A moment hierarchy for Mn₃₂ as a rhombic triacontahedron

Sites 1, 3, 5, 7, 9, 11, 13, 14, 16, 18, 19, 21, 23, 24, 25, 27, 28, 30, 31, 32 are Mn³⁺ (s = 2); sites 2, 4, 6, 8, 10, 12, 15, 17, 20, 22, 26, 29 are Mn⁴⁺ (s = 3/2). H = Σ J Sᵢ·Sⱼ over 60 bonds (model values, cm⁻¹):
J = 60 on the path 1–2–…–13, the path 14–15–…–18, the path 19–20–…–23, 1–4, 1–26, 2–9, 2–14, 2–25, 3–8, 4–7, 4–30, 5–29, 6–13, 6–23, 6–31, 8–11, 8–13, 10–14, 10–16, 10–18, 12–18, 12–23, 12–24, 15–19, 15–25, 15–27, 17–19, 17–21, 17–24, 20–27, 20–28, 20–32, 22–24, 22–31, 22–32, 25–26, 26–27, 26–28, 26–30, 28–29, 29–30, 29–31, 29–32
It has 1.6×10²¹ states and 120 site symmetries. Enclose its ground-state energy E₀.

Bounds are rounded outwards (lower ones down, upper ones up). Gaps and percentages come from the printed bounds.

Luttinger–Tisza. As a matrix, J + diag(μ) ⪰ 0 for μ = 142.3 on {1,3,5,7,9,11,13,14,16,18,19,21,23,24,25,27,28,30,31,32} and 379.5 on {2,4,6,8,10,12,15,17,20,22,26,29}. Then H + ½Σ μSᵢ² is a sum of squares, and E₀ ≥ −½Σ μ s(s+1) = −½(20×142.3×6 + 12×379.5×3.75) ≥ −17077. With s² instead, unentangled states have ⟨H⟩ ≥ −10816.

Or split H into solvable pieces and their symmetry images, and add up the minima. S(A) sums the spins on the sites A:
  60 S₂·S(1,3,9,14,25) ≥ −60×(3/2)×(10 + 1) = −990 [12 images]
So E₀ ≥ −12×990 = −11880. Luttinger–Tisza's optimum would make 60 S₂·S(1,3,9,14,25) ≈ −1423, below its minimum.

Matrix-product states of spin 22 keeping 10, 30, 100 and 300 multiplets (180 s) certify E₀ ≤ −11542, −11667, −11705 and −11714.1. From below, minimize ⟨H⟩ over moments that obey ⟨O†O⟩ ≥ 0 for O in a growing span of operators, and two commutator conditions that any ground state meets. Quadratics are Sᵢ·Sⱼ, Sᵢ×Sⱼ and the symmetric traceless tensors SᵢᵃSⱼᵇ (also with i = j). Gaps are relative to the best trial energy, −11714.1:
  the identity and the 32 spins, which is Luttinger–Tisza with the best μ (12 moments, <0.1 s): E₀ ≥ −17077, gap 46%
  + quadratics on the 60 bonds (104 moments, 0.2 s): E₀ ≥ −12037, gap 2.8%
  + quadratics on 180 pairs within distance 2 (480 moments, 1 s): E₀ ≥ −11750, gap 0.31%
  + quadratics on all 496 pairs (1221 moments, 16 s): E₀ ≥ −11727, gap 0.11%
  + ⟨[H, Sᵢ·Sⱼ×Sₖ]⟩ = 0 (1221 moments, 16 s): no gain at this precision
  + ⟨[O†, [H, O]]⟩ ≥ 0 (1221 moments, 29 s): E₀ ≥ −11726, gap 0.10%
  + Sᵢ(Sⱼ·Sₖ) and Sᵢ·Sⱼ×Sₖ on connected sites (3567 moments, 78 s): E₀ ≥ −11716.8, gap 0.023%
So −366.15 ≤ E₀/32 ≤ −366.06. Entanglement gains at least −10816 + 11714.1 = 898.1 cm⁻¹, and the enclosure's width, 2.7, is 0.30% of that.

The quadratics gain 5350 in reaching −11727. That bound falls to −12146 (8% of the gain lost) without Sᵢ·Sⱼ, falls to −14632 (54% of the gain lost) without Sᵢ×Sⱼ and barely changes without the tensors.

Uncertified mean ⟨Sᵢ·Sⱼ⟩ in the last relaxation (trial state in brackets), for 430 of the 496 pairs:
  distance 1: −3.25 (−3.25) on 60 pairs like 1–2
  distance 2: 3.93 (3.93) on 30 pairs like 1–3, 3.84 (3.84) on 60 pairs like 1–5, 2.08 (2.08) on 30 pairs like 2–4
  distance 3: −2.72 (−2.72) on 60 pairs like 1–6, −2.76 (−2.76) on 60 pairs like 1–8
  distance 4: 3.75 (3.75) on 60 pairs like 1–11
  distance 5: −2.67 (−2.68) on 60 pairs like 1–12
  distance 6: 3.72 (3.72) on 10 pairs like 1–24
The pieces' gap of 1.4% arises as the trial state's unrounded correlations give 60 S₂·S(1,3,9,14,25) ≈ −976 against −990.

With ⟨H⟩ at most the trial energy, quadratics and commutators certify that in any ground state ⟨Sᵢ·Sⱼ⟩, averaged over the 30 pairs like 1–3, is in [3.9, 3.94], out of [−6, 4]. Likewise 501.8 ≤ S(S+1) ≤ 508.7, so the total spin is 22. As no loop is frustrated, Lieb–Mattis agrees.